Twelve spin-½ electrons on Haldane's sphere at 2l = 11 with V₀ and V₁ repulsion, total spin 0

N = 12 spin-½ electrons share the 12 orbitals of one Landau level on a sphere, a finite shell with l = 11/2. That is the value 2l = N − 1 of the ferromagnetic ν = 1 state. With n_m the number of pairs of angular momentum 2l − m (spin triplets for odd m, singlets otherwise), and Haldane's pseudopotentials V_m as coefficients,
H = n₀ + 0.75 n₁.
Bound the lowest energy E with total spin S = 0.

After allowing for any numerical error, bounds are rounded outwards (lower ones down, upper ones up), and the certificate's constant down. Gaps come from the printed numbers, and the shares of the excess are rounded to sum to 100%.

The 12 numbers n_m ≥ 0 sum to 66, of which S(S + 1)/2 + 3N(N − 2)/8 = 45 are triplets. Spread evenly over the pair states they give 16.93, the mean energy of all 226,512 states with S = S_z = 0. The best S = 0 vector in 37,834 occupation states (2 s) gives E ≤ 11.40. Gaps to the upper bound are given as shares of the 5.53 gained below that mean.

Minimizing ⟨H⟩ over mean n_m, under conditions that every state obeys, bounds E from below. The rank-k density multipole has the square G_k = 12 + 2 Σ R_k(m) n_m ≥ 0, where the 6j symbol in R_k(m) = 12(−1)^m{11/2 11/2 11−m; 11/2 11/2 k} makes it a polynomial in x = (11 − m)(12 − m)/71.5 − 1: R₁ = x, R₂ = (429 x² + 6 x − 143)/280. The spin density gives G′_k = 36 + 2 (Σ_triplet − 3 Σ_singlet) R_k n_m ≥ 0.
The G_k with k ≤ 1 leave the bound at the trivial 0.
With G₁ and G₂ alone, the minimum 4.13 has n₀ = 62/15, n₂ = 253/15, n₃ ≈ 30.92 and n₁₁ ≈ 14.08, where R₂ ≈ 0.604, −0.403, −0.510, 1.000 and G₁ = G₂ = 0.
With G₁, …, G₃ alone, the minimum 6.65 has n₀ = 326/49, n₂ = 703/49, n₃ ≈ 25.37, n₇ ≈ 12.58 and n₉ ≈ 7.05, where R₃ ≈ 0.363, −0.393, −0.049, 0.176, −0.532 and G₁ = G₂ = G₃ = 0.
With G₁, …, G₈ alone, the minimum 6.69 has n₀ ≈ 6.69, n₂ ≈ 14.31, n₃ ≈ 25.01, n₅ ≈ 1.19, n₇ ≈ 11.13 and n₉ ≈ 7.67, where R₇ ≈ 0.007, 0.223, −0.394, 0.249, −0.276, 0.443 and G₁ = G₂ = G₃ = G₇ = 0.
With G₁, …, G₁₀ alone, the minimum 6.70 has n₀ ≈ 6.71, n₂ ≈ 14.29, n₃ ≈ 24.88, n₅ ≈ 1.57, n₇ ≈ 10.80, n₉ ≈ 7.57 and n₁₁ ≈ 0.189, where R₁₀ ≈ 2×10⁻⁵, 0.003, −0.016, −0.165, −0.478, −0.055, 1.000 and G₁ = G₂ = G₃ = G₇ = G₁₀ = 0.
Each row gives the bound, and the multipole that its minimum violates most (relative to its constant term), both from unrounded n_m.
conditions | E ≥ | gap | worst multipole | time
G_k, k ≤ 1 | 0.00 | 206% | G₂ = −50 | <1 ms
G_k, k ≤ 2 | 4.13 | 131% | G₇ = −33 | <1 ms
G_k, k ≤ 3 | 6.65 | 86% | G′₁ = −51 | <1 ms
G_k, k ≤ 4 | 6.65 | 86% | G′₁ = −51 | <1 ms
G_k, k ≤ 5 | 6.65 | 86% | G′₁ = −51 | <1 ms
G_k, k ≤ 6 | 6.65 | 86% | G′₁ = −51 | 1 ms
G_k, k ≤ 8 | 6.69 | 85% | G′₁ = −51 | 2 ms
G_k, k ≤ 10 | 6.70 | 85% | G′₁ = −51 | 2 ms
G_k, k ≤ 11 | 6.80 | 83% | G′₁ = −45 | 2 ms
all G_k, G′_k | 8.50 | 52% | all ≥ 0 | 4 ms

A rounded certificate for the full linear program subtracts
0.3825 G₁ + 0.2905 G₂ + 0.0844 G₃ + 0.0813 G₇ + 0.0778 G₈ + 0.039 G′₁ + 0.018 G′₇ + 0.2771 (triplets − 45)
from H, leaving the constant −0.5805 and pair energies ≥ 0.1372. So E ≥ 66·0.1372 − 0.5805 ≥ 8.47. The best trial state's excess of 2.93 over that sits, by unrounded values, in G₂ (25%), G₃ (18%), n₄ (16%), n₆ (9%), G₈ (8%) and G′₁ (7%), with the other 17% in smaller terms. The unrounded certificate, which isn't printed, proves the stronger 8.50.

For cubic O, O†O + OO† has no three-body part, so it constrains the n_m too. Its positivity for O = a†a†a† (T1: 28 blocks up to 4×4, 30 ms) gives 9.86 (gap 28%). Adding O = a†a†a (T2: 33 blocks up to 12×12, 0.1 s) gives 10.96 (gap 8.0%). In all, 10.96 ≤ E ≤ 11.40, with the lower bound from the run with T2, whose own certificate isn't printed.

The mean n_m for m ≤ 9 at each optimum, and the structure factor from all the unrounded n_m (uncertified):
m | x | spread evenly | linear program | + T1, T2 | best trial
0 | 0.85 | 6.19 | 5.76 | 5.98 | 6.40
1 | 0.54 | 14.32 | 3.66 | 6.64 | 6.66
2 | 0.26 | 5.12 | 10.10 | 6.74 | 5.71
3 | 0.01 | 11.59 | 25.40 | 19.73 | 20.04
4 | −0.22 | 4.04 | 0 | 3.71 | 4.19
5 | −0.41 | 8.86 | 4.15 | 8.15 | 7.96
6 | −0.58 | 2.96 | 0 | 1.65 | 1.86
7 | −0.72 | 6.14 | 6.99 | 4.64 | 4.01
8 | −0.83 | 1.88 | 3.62 | 1.70 | 1.63
9 | −0.92 | 3.41 | 4.80 | 4.57 | 4.82
G_k/12 for k = 1, …, 11, linear program: 0, 0, 0, 2.38, 2.55, 0.11, 0, 0, 0.50, 0.35, 0.71.
+ T1, T2: 0.00, 0.11, 0.50, 2.14, 1.15, 0.55, 0.25, 0.25, 0.46, 0.67, 0.45.
Best trial: 0.00, 0.21, 0.53, 2.27, 1.00, 0.50, 0.19, 0.23, 0.48, 0.77, 0.40.

The same conditions, spin by spin:
S | E ≥ | E ≤
0 | 10.96 | 11.40
1 | 11.16 | 11.92
2 | 11.62 | 12.51
3 | 12.31 | 13.57
4 | 13.22 | 14.32
5 | 14.37 | 15.10
6 | 15.75 | 15.76
The ground state must have S = 0 or 1. A Zeeman term −B S_z forces S = 6 when B > 1.39, and can't when 0 ≤ B < 0.81.